Bazley against Temple for masses 2, 1 and ∞ and charges −1, −1 and 6

In the 3D continuum (ħ = 1), three particles with masses 2, 1 and ∞ and charges −1, −1 and 6 have
H = p₁²/4 + p₂²/2 + 1/r₁₂ − 6/r₁₃ − 6/r₂₃.
E is the bottom of the spectrum, with particle 3 fixed.

Final and intermediate bounds are rounded outwards (lower ones down, upper ones up). Gaps come from the printed bounds.

1. Bazley's projection. Without 1/r₁₂ the ground state is exp(−12r₁₃ − 6r₂₃), at −36 − 18 = −54, and the next level is 27/2 higher. That alone gives E ≥ −54. The bare ground state has ⟨r₁₂⟩ = 3/24 + 3/12 − (3·12² + 7·12·6 + 3·6²)/(2·18³) = 185/648, so by Cauchy–Schwarz 1/r₁₂ is at least 1/(185/648) times its projector. That lifts this one state and leaves the next level where it is.
E ≥ −54 + min(1/(185/648), 27/2) = −9342/185 ≥ −50.498. It also shows that H's second level is at least −40.5.

2. Unscreened exponents. For ψ = exp(−12r₁₃ − 6r₂₃),
Hψ/ψ = −54 + 1/r₁₂.
1/r₁₃ has mean and standard deviation 12, and 1/r₂₃ has 6, independently. Particle 2's cloud has the potential 1/r − (6 + 1/r)e^(−12r), and ⟨1/r₁₂²⟩ = ∫k dk/((1 + k²/576)(1 + k²/144))².
⟨1/r₁₂⟩ = 12·6·(12² + 3·12·6 + 6²)/18³ ≈ 4.88889
⟨1/r₁₂²⟩ = 2·72²·180/108² − 8·72⁴·ln(12/6)/108³ ≈ 41.7029, so Var(1/r₁₂) ≈ 17.802
⟨1/(r₁₂r₁₃)⟩ = 12²·6·24/18² = 64, so their covariance is about 5.3333
⟨1/(r₁₂r₂₃)⟩ = 6²·12·30/18² = 40, so their covariance is about 10.667
H's mean is −54 + 4.88889, between −49.112 and −49.111, so E ≤ −49.111. Its variance, about 17.802, is at most 17.81.
Temple's inequality, mean − variance/(second level − mean), gives E ≥ −49.112 − 17.81/(49.111 − 40.5) ≥ −51.181.

3. Screened exponents. For ψ = exp(−11.8r₁₃ − 5.4r₂₃),
Hψ/ψ = −49.39 − 0.1/r₁₃ − 0.6/r₂₃ + 1/r₁₂.
1/r₁₃ has mean and standard deviation 11.8, and 1/r₂₃ has 5.4, independently.
⟨1/r₁₂⟩ = 11.8·5.4·(11.8² + 3·11.8·5.4 + 5.4²)/17.2³ ≈ 4.502584
⟨1/r₁₂²⟩ = 2·63.72²·168.4/110.08² − 8·63.72⁴·ln(11.8/5.4)/110.08³ ≈ 35.56404, so Var(1/r₁₂) ≈ 15.291
⟨1/(r₁₂r₁₃)⟩ = 11.8²·5.4·22.6/17.2² ≈ 57.43932, so their covariance is about 4.3088
⟨1/(r₁₂r₂₃)⟩ = 5.4²·11.8·29/17.2² ≈ 33.72956, so their covariance is about 9.4156
H's mean is −49.39 − 0.1·11.8 − 0.6·5.4 + 4.502584, between −49.308 and −49.307, so E ≤ −49.307. Its variance, about (0.1·11.8)² + (0.6·5.4)² + 15.291 − 0.2·4.3088 − 1.2·9.4156, is at most 15.03.
Temple's inequality gives E ≥ −49.308 − 15.03/(49.307 − 40.5) ≥ −51.015.

4. Retuned exponents, aimed at Temple's bound. For ψ = exp(−11.9r₁₃ − 5.7r₂₃),
Hψ/ψ = −51.6475 − 0.05/r₁₃ − 0.3/r₂₃ + 1/r₁₂.
1/r₁₃ has mean and standard deviation 11.9, and 1/r₂₃ has 5.7, independently.
⟨1/r₁₂⟩ = 11.9·5.7·(11.9² + 3·11.9·5.7 + 5.7²)/17.6³ ≈ 4.69791
⟨1/r₁₂²⟩ = 2·67.83²·174.1/109.12² − 8·67.83⁴·ln(11.9/5.7)/109.12³ ≈ 38.6071, so Var(1/r₁₂) ≈ 16.537
⟨1/(r₁₂r₁₃)⟩ = 11.9²·5.7·23.3/17.6² ≈ 60.7155, so their covariance is about 4.8104
⟨1/(r₁₂r₂₃)⟩ = 5.7²·11.9·29.5/17.6² ≈ 36.8208, so their covariance is about 10.043
H's mean is −51.6475 − 0.05·11.9 − 0.3·5.7 + 4.69791, between −49.255 and −49.254, so E ≤ −49.254. Its variance, about (0.05·11.9)² + (0.3·5.7)² + 16.537 − 0.1·4.8104 − 0.6·10.043, is at most 13.31.
Temple's inequality gives E ≥ −49.255 − 13.31/(49.254 − 40.5) ≥ −50.776.

Result: −50.498 ≤ E ≤ −49.307. Relative to the trial state's total binding, 49.307, the gaps are 9.5% (no repulsion), 2.4% (Bazley), 3.8% (Temple, unscreened exponents), 3.5% (Temple, screened exponents) and 3.0% (Temple, retuned exponents). A large basis gives −49.361 (uncertified), 1.137 above the lower bound and 0.054 below the upper. By Eckart's inequality, the ground state's weight in exp(−11.8r₁₃ − 5.4r₂₃) is at least (49.307 − 40.5)/(50.498 − 40.5) ≥ 0.88.

Second case. Three particles with masses 2, 1 and ∞ and charges −1/2, −1 and 6 have
H = p₁²/4 + p₂²/2 + 1/(2r₁₂) − 3/r₁₃ − 6/r₂₃.

1. Bazley's projection. Without 1/(2r₁₂) the ground state is exp(−6r₁₃ − 6r₂₃), at −9 − 18 = −27, and the next level is 27/4 higher. That alone gives E ≥ −27. The bare ground state has ⟨r₁₂⟩ = 35/(16·6) = 35/96, so by Cauchy–Schwarz 1/(2r₁₂) is at least (1/2)/(35/96) times its projector.
E ≥ −27 + min((1/2)/(35/96), 27/4) = −897/35 ≥ −25.629. It also shows that H's second level is at least −20.25.

2. Unscreened exponents. For ψ = exp(−6r₁₃ − 6r₂₃),
Hψ/ψ = −27 + 1/(2r₁₂).
1/r₁₃ has mean and standard deviation 6, and 1/r₂₃ has 6, independently.
⟨1/r₁₂⟩ = 5·6/8 = 3.75
⟨1/r₁₂²⟩ = 2·6²/3 = 24, so Var(1/r₁₂) ≈ 9.9375
⟨1/(r₁₂r₁₃)⟩ = ⟨1/(r₁₂r₂₃)⟩ = 3·6²/4 = 27, so each covariance is about 4.5
H's mean is −27 + (1/2)·3.75, or −25.125, so E ≤ −25.125. Its variance, about (1/4)·9.9375, is at most 2.485.
Temple's inequality, mean − variance/(second level − mean), gives E ≥ −25.125 − 2.485/(25.125 − 20.25) ≥ −25.635.

3. Screened exponents. For ψ = exp(−5.7r₁₃ − 5.8r₂₃),
Hψ/ψ = −24.9425 − 0.15/r₁₃ − 0.2/r₂₃ + 1/(2r₁₂).
1/r₁₃ has mean and standard deviation 5.7, and 1/r₂₃ has 5.8, independently.
⟨1/r₁₂⟩ = 5.7·5.8·(5.7² + 3·5.7·5.8 + 5.8²)/11.5³ ≈ 3.59342
⟨1/r₁₂²⟩ = 2·33.06²·66.13/1.15² − 8·33.06⁴·ln(5.8/5.7)/1.15³ ≈ 22.0380, so Var(1/r₁₂) ≈ 9.1253
⟨1/(r₁₂r₁₃)⟩ = 5.7²·5.8·17.3/11.5² ≈ 24.6506, so their covariance is about 4.1681
⟨1/(r₁₂r₂₃)⟩ = 5.8²·5.7·17.2/11.5² ≈ 24.9381, so their covariance is about 4.0963
H's mean is −24.9425 − 0.15·5.7 − 0.2·5.8 + (1/2)·3.59342, between −25.161 and −25.160, so E ≤ −25.160. Its variance, about (0.15·5.7)² + (0.2·5.8)² + (1/4)·9.1253 − 0.15·4.1681 − 0.2·4.0963, is at most 2.914.
Temple's inequality gives E ≥ −25.161 − 2.914/(25.160 − 20.25) ≥ −25.755.

4. Retuned exponents, aimed at Temple's bound. For ψ = exp(−5.9r₁₃ − 5.94r₂₃),
Hψ/ψ = −26.3443 − 0.05/r₁₃ − 0.06/r₂₃ + 1/(2r₁₂).
1/r₁₃ has mean and standard deviation 5.9, and 1/r₂₃ has 5.94, independently.
⟨1/r₁₂⟩ = 5.9·5.94·(5.9² + 3·5.9·5.94 + 5.94²)/11.84³ ≈ 3.69995
⟨1/r₁₂²⟩ = 2·35.046²·70.0936/0.4736² − 8·35.046⁴·ln(5.94/5.9)/0.4736³ ≈ 23.3637, so Var(1/r₁₂) ≈ 9.6741
⟨1/(r₁₂r₁₃)⟩ = 5.9²·5.94·17.78/11.84² ≈ 26.2252, so their covariance is about 4.3955
⟨1/(r₁₂r₂₃)⟩ = 5.94²·5.9·17.74/11.84² ≈ 26.3436, so their covariance is about 4.3659
H's mean is −26.3443 − 0.05·5.9 − 0.06·5.94 + (1/2)·3.69995, between −25.146 and −25.145, so E ≤ −25.145. Its variance, about (0.05·5.9)² + (0.06·5.94)² + (1/4)·9.6741 − 0.05·4.3955 − 0.06·4.3659, is at most 2.151.
Temple's inequality gives E ≥ −25.146 − 2.151/(25.145 − 20.25) ≥ −25.586.

Result: −25.586 ≤ E ≤ −25.160. Relative to the trial state's total binding, 25.160, the gaps are 7.3% (no repulsion), 1.9% (Bazley), 1.9% (Temple, unscreened exponents), 2.4% (Temple, screened exponents) and 1.7% (Temple, retuned exponents). A large basis gives −25.182 (uncertified). By Eckart's inequality, the ground state's weight in exp(−5.7r₁₃ − 5.8r₂₃) is at least (25.160 − 20.25)/(25.586 − 20.25) ≥ 0.920.

Third case. Three particles with masses 2, 1 and ∞ and charges −3/4, −1 and 6 have
H = p₁²/4 + p₂²/2 + 3/(4r₁₂) − 9/(2r₁₃) − 6/r₂₃.

1. Bazley's projection. Without 3/(4r₁₂) the ground state is exp(−9r₁₃ − 6r₂₃), at −81/4 − 18 = −153/4, and the next level is 27/2 higher. That alone gives E ≥ −38.25. The bare ground state has ⟨r₁₂⟩ = 3/18 + 3/12 − (3·9² + 7·9·6 + 3·6²)/(2·15³) ≤ 0.3087, so by Cauchy–Schwarz 3/(4r₁₂) is at least (3/4)/0.3087 times its projector.
E ≥ −153/4 + min((3/4)/0.3087, 27/2) ≥ −35.821. It also shows that H's second level is at least −24.75.

2. Unscreened exponents. For ψ = exp(−9r₁₃ − 6r₂₃),
Hψ/ψ = −38.25 + 3/(4r₁₂).
1/r₁₃ has mean and standard deviation 9, and 1/r₂₃ has 6, independently. Particle 2's cloud has the potential 1/r − (6 + 1/r)e^(−12r), and ⟨1/r₁₂²⟩ = ∫k dk/((1 + k²/324)(1 + k²/144))².
⟨1/r₁₂⟩ = 9·6·(9² + 3·9·6 + 6²)/15³ = 4.464
⟨1/r₁₂²⟩ = 2·54²·117/45² − 8·54⁴·ln(9/6)/45³ ≈ 34.2819, so Var(1/r₁₂) ≈ 14.355
⟨1/(r₁₂r₁₃)⟩ = 9²·6·21/15² = 45.36, so their covariance is about 5.184
⟨1/(r₁₂r₂₃)⟩ = 6²·9·24/15² = 34.56, so their covariance is about 7.776
H's mean is −38.25 + (3/4)·4.464, or −34.902, so E ≤ −34.902. Its variance, about (9/16)·14.355, is at most 8.075.
Temple's inequality, mean − variance/(second level − mean), gives E ≥ −34.902 − 8.075/(34.902 − 24.75) ≥ −35.698.

3. Screened exponents. For ψ = exp(−8.7r₁₃ − 5.6r₂₃),
Hψ/ψ = −34.6025 − 0.15/r₁₃ − 0.4/r₂₃ + 3/(4r₁₂).
1/r₁₃ has mean and standard deviation 8.7, and 1/r₂₃ has 5.6, independently.
⟨1/r₁₂⟩ = 8.7·5.6·(8.7² + 3·8.7·5.6 + 5.6²)/14.3³ ≈ 4.21871
⟨1/r₁₂²⟩ = 2·48.72²·107.05/44.33² − 8·48.72⁴·ln(8.7/5.6)/44.33³ ≈ 30.6607, so Var(1/r₁₂) ≈ 12.863
⟨1/(r₁₂r₁₃)⟩ = 8.7²·5.6·19.9/14.3² ≈ 41.2484, so their covariance is about 4.5456
⟨1/(r₁₂r₂₃)⟩ = 5.6²·8.7·23/14.3² ≈ 30.6868, so their covariance is about 7.0620
H's mean is −34.6025 − 0.15·8.7 − 0.4·5.6 + (3/4)·4.21871, between −34.984 and −34.983, so E ≤ −34.983. Its variance, about (0.15·8.7)² + (0.4·5.6)² + (9/16)·12.863 − 0.225·4.5456 − 0.6·7.0620, is at most 8.697.
Temple's inequality gives E ≥ −34.984 − 8.697/(34.983 − 24.75) ≥ −35.834.

4. Retuned exponents, aimed at Temple's bound. For ψ = exp(−8.9r₁₃ − 5.8r₂₃),
Hψ/ψ = −36.6225 − 0.05/r₁₃ − 0.2/r₂₃ + 3/(4r₁₂).
1/r₁₃ has mean and standard deviation 8.9, and 1/r₂₃ has 5.8, independently.
⟨1/r₁₂⟩ = 8.9·5.8·(8.9² + 3·8.9·5.8 + 5.8²)/14.7³ ≈ 4.350414
⟨1/r₁₂²⟩ = 2·51.62²·112.85/45.57² − 8·51.62⁴·ln(8.9/5.8)/45.57³ ≈ 32.58854, so Var(1/r₁₂) ≈ 13.6624
⟨1/(r₁₂r₁₃)⟩ = 8.9²·5.8·20.5/14.7² ≈ 43.58401, so their covariance is about 4.86533
⟨1/(r₁₂r₂₃)⟩ = 5.8²·8.9·23.6/14.7² ≈ 32.69816, so their covariance is about 7.46576
H's mean is −36.6225 − 0.05·8.9 − 0.2·5.8 + (3/4)·4.350414, between −34.965 and −34.964, so E ≤ −34.964. Its variance, about (0.05·8.9)² + (0.2·5.8)² + (9/16)·13.6624 − 0.075·4.86533 − 0.3·7.46576, is at most 6.625.
Temple's inequality gives E ≥ −34.965 − 6.625/(34.964 − 24.75) ≥ −35.614.

Result: −35.614 ≤ E ≤ −34.983. Relative to the trial state's total binding, 34.983, the gaps are 9.3% (no repulsion), 2.4% (Bazley), 2.0% (Temple, unscreened exponents), 2.4% (Temple, screened exponents) and 1.8% (Temple, retuned exponents). A large basis gives −35.024 (uncertified). By Eckart's inequality, the ground state's weight in exp(−8.7r₁₃ − 5.6r₂₃) is at least (34.983 − 24.75)/(35.614 − 24.75) ≥ 0.941.